Necessary and sufficient conditions for the well e^(−r) − r e^(−2r) to bind

In the continuum in three dimensions, H = −∇² − g v(r) (ħ = 1, mass ½), with v(r) = e^(−r) − r e^(−2r). For angular momenta ℓ = 0, 1, 2, 3, 5, 6 and 12, bound the coupling at which the first bound state appears.

Bounds and their coefficients are rounded outwards (lower bounds down, sufficient couplings up). The table of lower bounds and the errors come from the printed numbers.

With t = ln r and λ = ℓ + ½, a sector binds exactly when some w(t), which stands for √r times the radial function, has ∫(w′² + λ²w²) dt < g∫q w² dt, where q = r²v. Hölder's inequality and the sharp Sobolev inequality on the line then require g^p I(p) ≥ C(2λ)^(2p−1), with I(p) = ∫q^p dt and C = p^p Γ(p)²/((p − 1)^(p−1) Γ(2p)) (Glaser–Martin–Grosse–Thirring). p = 1 is Bargmann's condition.

I(1) = ∫ [r e^(−r) − r²e^(−2r)] dr = 1 − 1/4 = 3/4 = 0.75, so g ≥ 8λ/3
I(5/4) = ∫ r^(3/2) (e^(−r) − r e^(−2r))^(5/4) dr ≈ 0.527702, so g ≥ 4.2998λ^(6/5)
I(3/2) = ∫ r²(e^(−r) − r e^(−2r))^(3/2) dr ≈ 0.380366, so g ≥ 4.8645λ^(4/3)
I(2) = ∫ [r³e^(−2r) − 2r⁴e^(−3r) + r⁵e^(−4r)] dr = 3/8 − 16/81 + 15/512 = 8575/41472 ≈ 0.206766, so g ≥ 5.0787λ^(3/2)
I(3) = ∫ [r⁵e^(−3r) − 3r⁶e^(−4r) + 3r⁷e^(−5r) − r⁸e^(−6r)] dr = 40/243 − 135/1024 + 3024/78125 − 35/8748 ≈ 0.0674794, so g ≥ 4.7430λ^(5/3)
I(4) = ∫ [r⁷e^(−4r) − 4r⁸e^(−5r) + 6r⁹e^(−6r) − 4r¹⁰e^(−7r) + r¹¹e^(−8r)] dr ≈ 0.0235772, so g ≥ 4.3789λ^(7/4)
I(6) = ∫ [r¹¹e^(−6r) − 6r¹²e^(−7r) + 15r¹³e^(−8r) − 20r¹⁴e^(−9r) + 15r¹⁵e^(−10r) − 6r¹⁶e^(−11r) + r¹⁷e^(−12r)] dr ≈ 0.00317064, so g ≥ 3.8926λ^(11/6)
p → ∞ is Hardy's bound. q peaks at r ≈ 2.39, where dq/dr = r²(2r − 3)e^(−2r) − r(r − 2)e^(−r) vanishes, and q ≤ 0.40878 gives g ≥ 2.4463λ².

The resulting lower bounds on g are:
ℓ | p = 1 | 5/4 | 3/2 | 2 | 3 | 4 | 6 | ∞
0 | 1.33 | 1.871 | 1.930 | 1.79 | 1.49 | 1.30 | 1.09 | 0.611
1 | 4.00 | 6.99 | 8.35 | 9.33 | 9.32 | 8.90 | 8.18 | 5.50
2 | 6.66 | 12.9 | 16.5 | 20.0 | 21.84 | 21.76 | 20.8 | 15.2
3 | 9.33 | 19.3 | 25.8 | 33.2 | 38.2 | 39.21 | 38.69 | 29.9
5 | 14.6 | 33.2 | 47.2 | 65.5 | 81.2 | 86.4 | 88.62 | 74.0
6 | 17.3 | 40.6 | 59.0 | 84.1 | 107 | 115.8 | 120.38 | 103
12 | 33.3 | 89.0 | 141 | 224 | 319 | 363 | 399 | 382

As v never rises, the s wave also needs √g ∫√v dr ≥ π/2 (Calogero–Cohn), and ∫√v dr ≈ 1.75861 gives g ≥ 0.79. Martin's s-wave condition is g² ∫v dr ∫r²v dr ≥ 1. Here ∫v dr = 1 − 1/4 = 3/4 = 0.75 and ∫r²v dr = 2 − 3/8 = 13/8 = 1.625, so g ≥ 0.90.

Any trial w gives a sufficient coupling, the left side's integral over the right's. Calogero's has a kink at r = R, and the Sobolev optimizers are smooth.
ℓ = 0: √min(r/R, R/r) with R = 2 gives 1/0.44198, or 2.27. √sech(ln(r/1.9)) gives (3π/8)/0.603221, or 1.9531.
ℓ = 1: min(r/R, R/r)^(3/2) with R = 2.2 gives 3/0.22948, or 13.08. sech(3 ln(r/2.1)/2) gives 4/0.415728, or 9.622.
ℓ = 2: min(r/R, R/r)^(5/2) with R = 2.3 gives 5/0.15124, or 33.1. sech²(5 ln(r/2.2)/4) gives 8/0.362541, or 22.067.
ℓ = 3: min(r/R, R/r)^(7/2) with R = 2.3 gives 7/0.11178, or 62.7. sech³(7 ln(r/2.2)/6) gives (64/5)/0.324719, or 39.419.
ℓ = 5: min(r/R, R/r)^(11/2) with R = 2.4 gives 11/0.072910, or 150.9. sech⁵(11 ln(r/2.3)/10) gives (512/21)/0.274378, or 88.859.
ℓ = 6: min(r/R, R/r)^(13/2) with R = 2.4 gives 13/0.062019, or 210. sech⁵(13 ln(r/2.3)/10) gives (6656/231)/0.238021, or 121.06.
ℓ = 12: min(r/R, R/r)^(25/2) with R = 2.4 gives 25/0.032576, or 768. sech⁸(25 ln(r/2.3)/16) gives (163840/2431)/0.161313, or 417.8.

A validated node count gives the true thresholds, and relative errors are measured from the middle of its interval. The table has them for the better upper bound and for the best finite p above. Its last columns share out the latter's loss, unless that is negligible, between the two inequalities, in the true state (uncertified).
ℓ | between | upper bound's error | p | its error | Hölder's share | Sobolev's
0 | 1.94900 and 1.94901 | 0.21% | 3/2 | 0.98% | 84% | 16%
1 | 9.5266 and 9.5267 | 1.0% | 2 | 2.1% | 67% | 33%
2 | 21.9990 and 21.9991 | 0.31% | 3 | 0.72% | 71% | 29%
3 | 39.3641 and 39.3642 | 0.14% | 4 | 0.39% | 73% | 27%
5 | 88.7721 and 88.7722 | 0.098% | 6 | 0.17% | 72% | 28%
6 | 120.815 and 120.816 | 0.20% | 6 | 0.36% | 63% | 37%
12 | 415.81 and 415.82 | 0.48% | 6 | 4.0% | 54% | 46%